Stretching zero-point energy of dibromochlorosilane

Consider the 4 bonds of dibromochlorosilane (SMILES Cl[SiH](Br)Br), leaving out all other motion: 1 and 2 are Si–Br (2.224 Å, a = 1.43 Å⁻¹); 3 is Si–Cl (2.062 Å, a = 1.53 Å⁻¹); 4 is Si–H (1.476 Å, a = 1.5 Å⁻¹). With Δrᵢ a bond's extension and aᵢ its Morse parameter, let xᵢ = aᵢΔrᵢ ∈ ℝ, pᵢ = −i∂/∂xᵢ and yᵢ = 1 − exp(−xᵢ). Wilson's kinetic matrix and B3LYP/def2-SVP force constants, rounded and without couplings under 0.4%, give symmetric matrices g and f. In cm⁻¹, H = p·gp + y·fy, with

p·gp = 1.67(p₁² + p₂²) + 2.54p₃² + 39p₄² − 0.85p₁p₂ − 0.89(p₁p₃ + p₂p₃) − 0.84(p₁p₄ + p₂p₄) − 0.91p₃p₄,
y·fy = 29600(y₁² + y₂²) + 32000y₃² + 33700y₄² + 3100(y₁y₂ + y₁y₃ + y₂y₃) + 410(y₁y₄ + y₂y₄) + 490y₃y₄.

Bound its lowest eigenvalue E. All claims are about this model, not about experiment.

Bounds, including any figure marked "at least", are rounded outwards (lower ones down, upper ones up); within lower bounds, ε and d·η/2 are rounded up, and the bonds' energies down, while the full N is shrunk slightly. The percentages below come from the printed numbers.

Uncoupled, each bond would be a Morse oscillator with energy √(gᵢᵢfᵢᵢ) − gᵢᵢ/4, in all 2·221.916 + 284.461 + 1136.679 = 1864.972. Since |2gᵢⱼpᵢpⱼ| ≤ ε(gᵢᵢpᵢ² + gⱼⱼpⱼ²) for ε = |gᵢⱼ|/√(gᵢᵢgⱼⱼ), and likewise for f, paying for the cross terms leaves the shares (0.475, 0.475, 0.52, 0.848) of the gᵢᵢ and (0.889, 0.889, 0.89, 0.978) of the fᵢᵢ. So E ≥ 2·144.27 + 193.61 + 1035.76 = 1517.91, and with one quantum in bond 1 the next level is at least 1805.28.

Completing a square with any vector field F(x) gives p·gp ≥ div F − F·g⁻¹F. Take F = N(y − η) for a matrix N with diagonal d, so that div F = Σdᵢ(1 − yᵢ), and put η = f⁻¹d/2. What remains is a quadratic form, and

E ≥ tr N − d·η/2 whenever f − Nᵀg⁻¹N ⪰ 0.

For N = diag(153.3, 153.3, 215.3, 1101.3) that matrix has the pivots 13100, 12000, 7740, 0.696, and E ≥ 1623.2 − 9.64. The choice N = √(gf) makes the matrix vanish. Its trace is half the sum of the harmonic frequencies 356.9, 484.8, 583.0, 2292.8, which before their rounding is at least 1858.760. It has d = (216.08, 216.08, 280.36, 1146.24) and η = (0.00316, 0.00316, 0.00394, 0.0169), whose unrounded values give d·η/2 ≤ 10.945. A rounded version that passes the test exactly is N = [216.07, −26.34, −26.51, −10.7; −26.34, 216.07, −26.51, −10.7; −21.41, −21.41, 280.36, −10.76; −4.41, −4.41, −4.58, 1146.23], which gives 1847.786.

From above, take the product of exp(−bᵢ(1 − mᵢ)xᵢ + bᵢyᵢ), with b = (133.1, 133.1, 112.2, 29.4) and means ⟨y⟩ = m = (0.00326, 0.00326, 0.00401, 0.0169). Its energy is 927.09 (kinetic) + 927.14 (variances) + 10.96 (m·fm). Ritz's method multiplies it by polynomials in y. Each distance below is to the best opposite bound, 1847.815 or 1847.843, relative to the anharmonic correction 10.945.

method | bound | distance | time
N diagonal | ≥ 1613.56 | 2140% | 20 ms
N full (16 entries) | ≥ 1847.815 | 0.26% | 7 ms
degree 0 (1 function) | ≤ 1865.2 | 159% | 30 ms
degree 2 (15 functions) | ≤ 1848.66 | 7.7% | 30 ms
degree 4 (70 functions) | ≤ 1847.884 | 0.63% | 30 ms
degree 6 (210 functions) | ≤ 1847.845 | 0.27% | 50 ms
degree 8 (495 functions) | ≤ 1847.843 | 0.26% | 60 ms

Temple's inequality cannot start, since 1805.28 is 42.6 below the trial energy. So 1847.815 ≤ E ≤ 1847.843 for dibromochlorosilane, and the uncoupled value is too high by at least 17.

Forcing some entries of N to zero, and maximizing its trace again, shows what the 4 kinds of pair with the largest |NᵢⱼNⱼᵢ| are worth; the loss is the fall in the lower bound. Couplings are relative to the geometric mean of the diagonal, and the correlation of the y's is the Ritz state's.

pairs | bonds | in g | in f | correlation | loss
(1,2) | Si–Br, Si–Br | −0.254 | 0.052 | −0.164 | 51
(1,3) (2,3) | Si–Br, Si–Cl | −0.216 | 0.050 | −0.139 | 70
(3,4) | Si–Cl, Si–H | −0.046 | 0.007 | −0.021 | 17
(1,4) (2,4) | Si–Br, Si–H | −0.052 | 0.006 | −0.022 | 31

For other masses, recalculate the full N, and the Ritz value at degree 8 with b and m adapted to the new g. A deuteron on bond 4 makes g₄₄ = 20.2 and 1530.146 ≤ E ≤ 1530.176.

Gaps and ratios use the printed bounds unless stated. Intermediate decimals and uncertified values are each rounded from full precision. The final lower bound is that of the full N, kept to eight decimals. The rounded N that is printed proves less.